A nuclear rotor with a frozen quasiparticle at spin 17/2: bounds from sums of squares

A rigid core with rotational constants a_k = 4, 12, 3 carries a fixed angular momentum j = (0, 0, 13/2). Its energy is Σ a_k (S_k − j_k)², less the constant 126.75. On the 18 states of S = 17/2, with [S_x, S_y] = iS_z,
H = 4 S_x² + 12 S_y² + 3 S_z² − 39 S_z.
Bound the lowest eigenvalue E.

Bounds are rounded outwards (lower ones down, upper ones up). Gaps and percentages come from the printed numbers, unless stated otherwise.

A coherent state along the unit vector n has ⟨S_x²⟩ = 68 n_x² + 4.25, so ⟨H⟩ = 272 n_x² + 816 n_y² + 204 n_z² − 331.5 n_z + 80.75. At n = (0, 0, 1), E ≤ −46.7. At the unrounded minimum the curvatures of ⟨H⟩/S are 55.00 and 183.0, so harmonic fluctuations would lower its −46.75 by (√183.0 − √55.00)²/4, to −56.09 (uncertified). With m the projection on the unrounded best n, the states m = 15/2 and 13/2 lie 119 and 228 above m = 17/2, and |⟨17/2|H|13/2⟩| ≈ 46.6. Mixing m ≥ 13/2 gives E ≤ −55.92, m ≥ 9/2 gives E ≤ −56.89 and m ≥ 1/2 gives E ≤ −56.99.

Berezin–Lieb. H is an integral over coherent-state projectors, which resolve the identity, of a function found by S_x → 9.5 n_x and S_x² → 9.5·10 n_x² − 4.75. So E is at least that function's minimum on the sphere. The function is 380 n_x² + 1140 n_y² + 285 n_z² − 370.5 n_z − 90.25. Adding −99.75 (n² − 1) and completing squares, E ≥ −90.25 + 99.75 − 185.25²/185.25 ≥ −175.8.

Real squares. Adding −0.8 times the Casimir S_x² + S_y² + S_z² = 80.75 gives H − 64.6 = 3.2 S_x² + 11.2 S_y² + 2.2 S_z² − 39 S_z. Completing each square, E ≥ 64.6 − 19.5²/2.2 ≥ −108.3. Equality would need the sharp values S_x = 0, S_y = 0 and S_z ≈ 8.86, against ΔS_x ΔS_y ≥ |⟨S_z⟩|/2 ≈ 4.43.

Complex squares are positive too, and bring in the commutators:
A = 2.98 S_x + 5.72 iS_y, A†A = 8.8804 S_x² + 32.7184 S_y² − 17.0456 S_z,
B = 1.98 S_z − 16.64, B†B = 3.9204 S_z² − 65.8944 S_z + 276.8896.
With −1.02 times the Casimir,
H − 82.365 = 2.98 S_x² + 10.98 S_y² + 1.98 S_z² − 39 S_z = A†A/2.98 + B†B/1.98 + r S_y² − 16.64²/1.98,
where r = 10.98 − 5.72²/2.98 ≈ 0.00067 > 0. So E ≥ 82.365 − 16.64²/1.98 ≥ −57.48.

Diagonalization gives E ≤ −56.9908, which is about 10.2 below the best coherent state's −46.75. Gaps are shares of that 10.2. The ground state's unrounded moments give ⟨A†A/2.98⟩ ≈ 0.033, ⟨B†B/1.98⟩ ≈ 0.45 and ⟨r S_y²⟩ ≈ 0.0015. The harmonic estimate is too high by 8.8%. The best sums of squares of polynomials of degree d in the spin give these bounds, beside the (uncertified) moments of their dual solutions. Each row has its own certificate, which isn't printed, so d = 1 can beat the rounded squares above.
d | operators | E ≥ | gap | ⟨S_x²⟩ | ⟨S_y²⟩ | ⟨S_z²⟩ | ⟨S_z⟩ | time
1 | 4 | −57.4767 | 4.8% | 8.06 | 2.19 | 70.51 | 8.40 | 30 ms
2 | 9 | −56.9910 | 0.0020% | 7.78 | 2.26 | 70.70 | 8.39 | 70 ms
exact | – | −56.9909 | – | 7.78 | 2.26 | 70.70 | 8.39 | –

For other spins, with the linear terms multiplied by S/8.5, the energy, that scale and each method's gap are below. The row S = 17/2 uses the figures above, and the others unrounded ones.
S | E ≤ | scale | Berezin–Lieb | real squares | d = 1 | d = 2
2 | 7.2 | 2.50 | 1267% | 465% | 18% | 0.56%
4 | 1.8 | 4.87 | 1201% | 489% | 9.8% | 0.025%
17/2 | −56.9 | 10.2 | 1165% | 503% | 4.8% | 0.0020%
17 | −343.3 | 20.4 | 1141% | 506% | 2.4% | ≤0.01%
34 | −1604.6 | 40.7 | 1131% | 508% | 1.2% | ≤0.01%